Sum-rule bounds on the polarizability of cis-diazene

cis-Diazene, HNNH, is a chain H–N–N–H with dihedral angle τ (0° is cis), with its middle bond along z, lying in the yz plane when planar. It has N–H = 1.05 Å, N–N = 1.23 Å, ∠HNN = 113° and τ = 0°. Ĥ is the Coulomb Hamiltonian of 10 electrons (6 more are frozen) in 10 orbitals: 2b₂² 3a₁² 4a₁² 1b₁² 3b₂² of Hartree–Fock (RHF) in aug-cc-pVDZ, and the 5 virtual combinations spanning their coupled response to an electric field along z. Its rounded integrals define a finite-basis problem, not the continuum one. Energies are in Eh, with totals counted from E(RHF) = −110.008 Eh. The Fock levels are 2b₂ −0.925 (73% on N), 3a₁ −0.758 (70% on N), 4a₁ −0.580 (100% on N), 1b₁ −0.526 (100% on N), 3b₂ −0.408 (80% on N), v₁ 0.111 (100% on N), v₂ 0.240, v₃ 0.288, v₄ 0.474 and v₅ 0.480. Percentages are uncertified weights of orbitals on sets of like atoms and, below, of vectors in excitations i → a of the RHF determinant (only the largest are listed).

ψ is the lowest of 5048 ¹A₁ states (in C₂v). An excited state n, at ω above it, has strength s = |⟨n|Z|ψ⟩|², where Z sums the electrons' coordinates. Bound α_zz = 2Σs/ω in atomic units, from the sums m_k = Σsωᵏ, which are expectation values in ψ, and a sharp floor under ω. Bounds are rounded outwards. Widths are taken from the printed bounds; other table entries, intermediate steps and diagnostics use unrounded values.

Z takes ψ into 4948 excited ¹B₂ states, as 33% 1b₁ → v₁, 25% 3b₂ → v₂ and 18% 4a₁ → v₃. The lowest (88% 3b₂ → v₂) has ω ≥ Δ = 0.355. Both ψ and Δ come from an untimed diagonalization, and are then verified. The sums are m₀ = 5.66462, m₁ = 2.85616, m₂ = 1.55090 and m₃ = 0.941672. Putting every ω at Δ gives Unsöld's α_zz ≤ 2m₀/Δ = 11.329/0.355 ≈ 32.0. The mean is a₁ = m₁/m₀ = 0.50421, so by convexity α_zz ≥ 11.329/0.50421 ≈ 22.4. With the variance b₁² = m₂/m₀ − a₁² ≈ 0.01956, the worst case is a 2×2 matrix with elements a₁, b₁ and a* that has one level at Δ. That needs a* = 0.355 + 0.01956/(0.50421 − 0.355) ≈ 0.4861, so α_zz ≤ 11.329/(0.50421 − 0.01956/0.4861) ≈ 24.5. From m₃ the true element is a₂ ≈ 0.9371, and 11.329/(0.50421 − 0.01956/0.9371) ≈ 23.43 is a lower bound again. In general the sums through m_2k fix k Lanczos steps, and α_zz = 2m₀/(a₁ − b₁²/(a₂ − b₂²/…)). As the derivatives of 1/ω alternate in sign, this is too low when cut off after a_k (Gauss), and too high when closed by the a* that puts a pole at Δ (Radau):
k | a_k | b_k | a* | α_zz ≥ | ≤ | width/middle
1 | 0.5042 | 0.1399 | 0.4861 | 22.4 | 24.5 | 9.0%
2 | 0.9371 | 0.5727 | 1.082 | 23.43 | 23.94 | 2.2%
3 | 1.923 | 0.8979 | 1.314 | 23.66 | 23.82 | 0.67%
4 | 2.418 | 1.122 | 1.494 | 23.728 | 23.779 | 0.21%
5 | 2.796 | 1.401 | 1.862 | 23.748 | 23.767 | 0.080%
6 | 3.261 | 1.641 | 2.279 | 23.7555 | 23.7633 | 0.033%
7 | 3.758 | 1.746 | 2.416 | 23.7588 | 23.7620 | 0.013%

The 7 steps take 130 ms. At k = 2, Gauss puts the rounded strengths 5.211 at 0.463 and 0.453 at 0.978, and Radau 1.992 at 0.355, 3.632 at 0.574 and 0.041 at 1.595. The uncertified spectrum's main lines are 0.914 at 0.356 (88% 3b₂ → v₂), 1.61 at 0.425 (83% 1b₁ → v₁) and 2.13 at 0.519 (67% 4a₁ → v₃). Radau's pole at Δ gives 47% of its bound, and the real level 22% of α_zz. The upper side has 35% of the unrounded slack. The oscillator strengths sum to 2m₁ = 5.71, against 10 active electrons.

For comparison, coupled Hartree–Fock with all electrons and all of aug-cc-pVDZ gives α_zz = 24.7 (uncertified). At a frequency ν < 0.355, 2/ω becomes 1/(ω − ν) + 1/(ω + ν). At k = 7, the ν² coefficient of α_zz lies in [118.68, 119.10], and α_zz(ν) in:
ν | k = 1 | k = 2 | k = 7
0.11 | [23.5, 26.3] | [24.79, 25.61] | [25.300, 25.312]
0.21 | [27.1, 33.7] | [29.3, 32.0] | [30.78, 30.89]
0.32 | [37.6, 92.4] | [44.1, 78.3] | [56.2, 63.2]